Bounds on the spin states of ions of spin 1/2 and 3/2 joined by a ligand at 135°

The cluster has six orbitals and eight electrons, with model parameters in eV:
- ion A: orbital d₁ at ε = −1; U = 5
- ligand L: orbitals x and y at ε = −6; U = 4, J = 1.2
- ion B: orbitals d₁, d₂ and d₃ at ε = −7.8; U = 5, J = 0.8
Each atom has Σ εᵢnᵢ + U Σ nᵢ↑nᵢ↓, plus Kanamori's (U − 5J/2)nᵢnⱼ − 2J Sᵢ·Sⱼ + J(c†ᵢ↑c†ᵢ↓cⱼ↓cⱼ↑ + h.c.) for each pair of its orbitals. The hopping −t Σσ (c†ᵢσ cⱼσ + h.c.) has t = 0.55 for A(d₁)–L(x); t = −0.55 for B(d₁)–L(x); t = 0.23 for A(d₁)–L(y) and B(d₁)–L(y).

E(S) is this finite model's lowest energy with total spin S, measured from −28.6 eV, the rounded minimum without hopping. Which spin is lowest, and how much of the Hilbert space does a proof need?

Bounds are rounded outwards (lower ones down, upper ones up, after a tiny safety margin that can shift even round values). Differences and percentages come from the printed numbers.

Write n(s) for an atom with n electrons and spin s. The atomic multiplets used below are
- A: 0(0) at 0; 1(1/2) at −1; 2(0) at 3
- L: 2(1) at −11.6; 2(0) at −9.2 and −6.8; 3(1/2) at −12; 4(0) at −12
- B: 2(1) at −13; 3(3/2) at −15.6; 3(1/2) at −13.2; 4(1) at −11.6; 4(0) at −10

Sort the states of spin S into classes by the multiplet on each atom. If a state's parts have lengths xₖ, then ⟨H⟩ ≥ Σ fₖxₖ² − 2Σ τₖₗxₖxₗ, where fₖ is class k's atomic energy and τₖₗ, for l < k, is the norm of the hopping between two classes. So this comparison matrix's lowest eigenvalue bounds E(S) from below. H also conserves the parity of the electron count in each of {A(d₁), L(x), L(y), B(d₁)}, B(d₂) and B(d₃), so each parity sector can have its own matrix, and E(S) is at least the least of their bounds. Numerically a lowest state lies in (even, odd, odd) for S = 1 and 2. There the matrix has 12 classes for S = 1 and four classes for S = 2.

class | A L B | f | τ to earlier rows, S = 1 | τ to earlier rows, S = 2 | x² at the bound, S = 1 | true weight
1 | 1(1/2) 4(0) 3(3/2) | 0 | – | – | 0.951 | 0.958
2 | 1(1/2) 4(0) 3(1/2) | 2.4 | – | no such state | 0.002 | <10⁻⁵
3 | 1(1/2) 3(1/2) 4(1) | 4 | 0.596 to 1, 0.596 to 2 | 0.596 to 1 | 0.024 | 0.021
4 | 2(0) 3(1/2) 3(3/2) | 4 | 0.596 to 1 | 0.596 to 1 | 0.021 | 0.020
5 | 0(0) 4(0) 4(1) | 5 | 0.843 to 3 | no such state | 0.0006 | 0.0002
6 | 1(1/2) 3(1/2) 4(0) | 5.6 | 0.596 to 2 | no such state | 0.00002 | <10⁻⁵
7 | 2(0) 3(1/2) 3(1/2) | 6.4 | 0.596 to 2 | no such state | 0.00006 | <10⁻⁵
8 | 2(0) 4(0) 2(1) | 6.6 | 0.688 to 4, 0.487 to 7 | no such state | 0.0002 | 0.0001
9 | 2(0) 2(1) 4(1) | 8.4 | 0.596 to 3, 0.344 to 4, 0.487 to 7 | 0.596 to 3, 0.596 to 4 | 0.0003 | 0.00007
10 | 2(0) 2(1) 4(0) | 10 | 0.596 to 6, 0.596 to 7 | no such state | <10⁻⁵ | <10⁻⁵
11 | 2(0) 2(0) 4(1) | 10.8 | 0.596 to 3, 0.487 to 4, 0.344 to 7 | no such state | 0.0002 | 0.0002
12 | 2(0) 2(0) 4(1) | 13.2 | 0.596 to 3, 0.487 to 4, 0.344 to 7 | no such state | 0.0002 | 0.00006

With their entries unrounded, the matrices' lowest eigenvalues are at least −0.1847 and −0.1738. Next, keep all states below a cut in f. Alone they give an upper bound. Keeping their coupling to the rest, whose own block is replaced by floors from its comparison matrix, gives a lower bound. For S = 1 the cuts keep 1, 6, 36, 60 and 96 of 105 states. The last row is a verified diagonalization, and the others took 0.2 s in all.

method | E(1) | E(2)
classes by charge alone | ≥ −0.2705 | ≥ −0.1745
classes by multiplet | ≥ −0.1885 | ≥ −0.1745
classes by multiplet and parity | ≥ −0.1847 | ≥ −0.1738
cut at 1 eV | [−0.185, 0.001] | [−0.174, 0.001]
cut at 3 eV | [−0.185, 0.001] | [−0.174, 0.001]
cut at 6 eV | [−0.1752, −0.1713] | [−0.1722, −0.1704]
cut at 10 eV | [−0.1752, −0.1726] | [−0.1722, −0.1721]
cut at 16 eV | [−0.1752, −0.1751] | [−0.1722, −0.1721]
all states | [−0.17513, −0.17512] | [−0.17212, −0.17211]

For S = 1 the multiplet bound in the sector shown misses the last row's upper end by 0.00958 eV, or 5.5% of |E(1)|, which measures the gain from hopping. Making the true state's couplings between classes all negative changes nothing, so the slack comes from its parts not attaining the norms and floors. The ground state is a triplet, as the same diagonalization puts the spins not shown at or above 2.118 eV, and the quintet is 3.00 to 3.02 meV higher. Given its upper bound, the rows down to classes by charge alone already exclude the other spin shown.

With every hopping scaled, the bound by multiplet and parity and a numerical eigenvector give these brackets.

factor | E(1) | E(2) | width/|E(1)|
0.25 | [−0.01114, −0.01109] | [−0.01110, −0.01108] | 0.45%
0.5 | [−0.04486, −0.04425] | [−0.04417, −0.04405] | 1.4%
1.5 | [−0.435, −0.387] | [−0.3809, −0.3737] | 12%
2 | [−0.815, −0.674] | [−0.655, −0.635] | 21%